The magnetization curve of the spin-(½, 5/2, ½, ½) Heisenberg chain of linked three-pointed stars

Each cell n ∈ ℤ has spins aₙ, bₙ, cₙ and dₙ of lengths ½, 5/2, ½ and ½ (ħ = 1), and

H = H₀ − h Sᶻ_total, with H₀ = Σₙ [aₙ·bₙ + bₙ·cₙ + bₙ·dₙ + dₙ·aₙ₊₁].

Bound M, the ground state's Sᶻ per cell, for h ≥ 0.

Bounds on energies, M and h are rounded outwards (lower ones down, upper ones up). Widths come from the printed bounds.

Let e(h) be the ground-state energy per cell. At h = 1.2, the translates of

K = a₂·b₂ + b₂·c₂ + b₂·d₂ + 0.5 d₁·a₂ + 0.5 d₂·a₃ − 1.5 aᶻ₂ + 0.3 aᶻ₃ − 1.2 bᶻ₂ − 1.2 cᶻ₂ + 0.25 dᶻ₁ − 1.45 dᶻ₂

add up to H. The lowest sectors of K begin at −5.625 for total Sᶻ = −1 (31 states), −6.552 for 0 (32), −6.475 for 1 (31) and −6.287 for 2 (26). So e(1.2) ≥ −6.552.

Below, L ≤ e comes in the same way from clusters of up to nine spins, with optimized weights. These are separate certificates, which are not printed, and L(1.2) = −6.455 improves on the bound from K. A matrix-product state with ⟨H₀⟩ ≤ ε and magnetization m (both rounded safely) gives e ≤ U = ε − hm, rounded up. Reversing all spins shows that M ≥ 0 for h > 0. A ground state at h is a trial state at h′, so (h′ − h)M ≤ U(h) − L(h′), and the best h′ on each side gives the last column. A cluster certificate proves M = 4 for h > 4.534.

h | ε | m | U | L | proved M
0 | −5.3871 | 0 | −5.3871 | −5.415 | within ±0.66
0.4 | −5.2424 | 1 | −5.6424 | −5.6507 | 0.56 to 1.02
0.8 | −5.2424 | 1 | −6.0424 | −6.0487 | 0.979 to 1.032
1.2 | −5.2424 | 1 | −6.4424 | −6.455 | 0.98 to 1.16
1.6 | −4.8182 | 1.2793 | −6.865 | −6.906 | 1.02 to 1.59
2 | −4.1966 | 1.6279 | −7.4524 | −7.501 | 1.36 to 1.90
2.4 | −3.4482 | 1.9651 | −8.1644 | −8.211 | 1.65 to 2.20
2.8 | −2.7926 | 2.2115 | −8.9848 | −9.041 | 1.93 to 2.53
3.2 | −1.6442 | 2.5945 | −9.9466 | −9.996 | 2.26 to 2.86
3.6 | −0.2613 | 3 | −11.0613 | −11.09 | 2.66 to 3.14
4 | 0.5179 | 3.1994 | −12.2797 | −12.316 | 2.97 to 3.45
4.4 | 2.2459 | 3.6093 | −13.635 | −13.658 | 3.29 to 3.92
4.8 | 4 | 4 | −15.2 | −15.2 | 4

The trial energy −5.2424 − h exceeds L(0.4) by at most 0.0083 and L(1.2) by at most 0.0126, so 1 − 0.0083/(h − 0.4) ≤ M ≤ 1 + 0.0126/(1.2 − h) in between. For 0.6 ≤ h ≤ 1, this keeps M within 0.95 to 1.07, where 1 is 1/4 of saturation. The trial state at h = 0.4 has, averaged over n, ⟨aᶻₙ⟩ = −0.189, ⟨bᶻₙ⟩ = 1.593, ⟨cᶻₙ⟩ = −0.215, ⟨dᶻₙ⟩ = −0.189, ⟨aₙ·bₙ⟩ = −1.719, ⟨bₙ·cₙ⟩ = −1.748, ⟨bₙ·dₙ⟩ = −1.719 and ⟨dₙ·aₙ₊₁⟩ = −0.057.

At h = 0.8, the rows 0.4 and 1.2 give (−5.6507 + 6.0424)/0.4 ≤ M ≤ (−6.0424 + 6.455)/0.4. That interval depends on the cluster (a run of sites in the order a₁, b₁, c₁, d₁, a₂, …) as follows.

best of up to three clusters of each length, by the sum of both L | L(0.4) | L(1.2) | M(0.8) | width, as a part of saturation | time
a₁…a₂ | −5.723 | −6.521 | 0.79 to 1.20 | 10% | 0.1 s
a₁…b₂ | −5.662 | −6.487 | 0.95 to 1.12 | 4.3% | 0.3 s
a₁…c₂ | −5.658 | −6.486 | 0.96 to 1.11 | 3.8% | 0.6 s
a₁…d₂ | −5.658 | −6.463 | 0.961 to 1.052 | 2.3% | 0.7 s
first table (up to 9 spins) | −5.6507 | −6.455 | 0.979 to 1.032 | 1.3% | 1 s

The rounded table can't prove an exactly flat plateau, but it limits how wide one can be. A state of magnetization M has ⟨H₀⟩ ≥ L + hM for every row of the first table. To be a ground state it must lie at or below every trial energy, which is possible only between the fields listed here for chosen values of M.

M | ⟨H₀⟩ ≥ | lowest h | highest h
0 | −5.415 | 0 | (−5.2424 + 5.415)/1 ≤ 0.18
1 | −5.2487 | (−5.2487 + 5.3871)/1 ≥ 0.13 | (−4.8182 + 5.2487)/(1.2793 − 1) ≤ 1.55
2 | −3.411 | (−3.411 + 4.1966)/(2 − 1.6279) ≥ 2.11 | (−2.7926 + 3.411)/(2.2115 − 2) ≤ 2.93
3 | −0.29 | (−0.29 + 1.6442)/(3 − 2.5945) ≥ 3.33 | (0.5179 + 0.29)/(3.1994 − 3) ≤ 4.06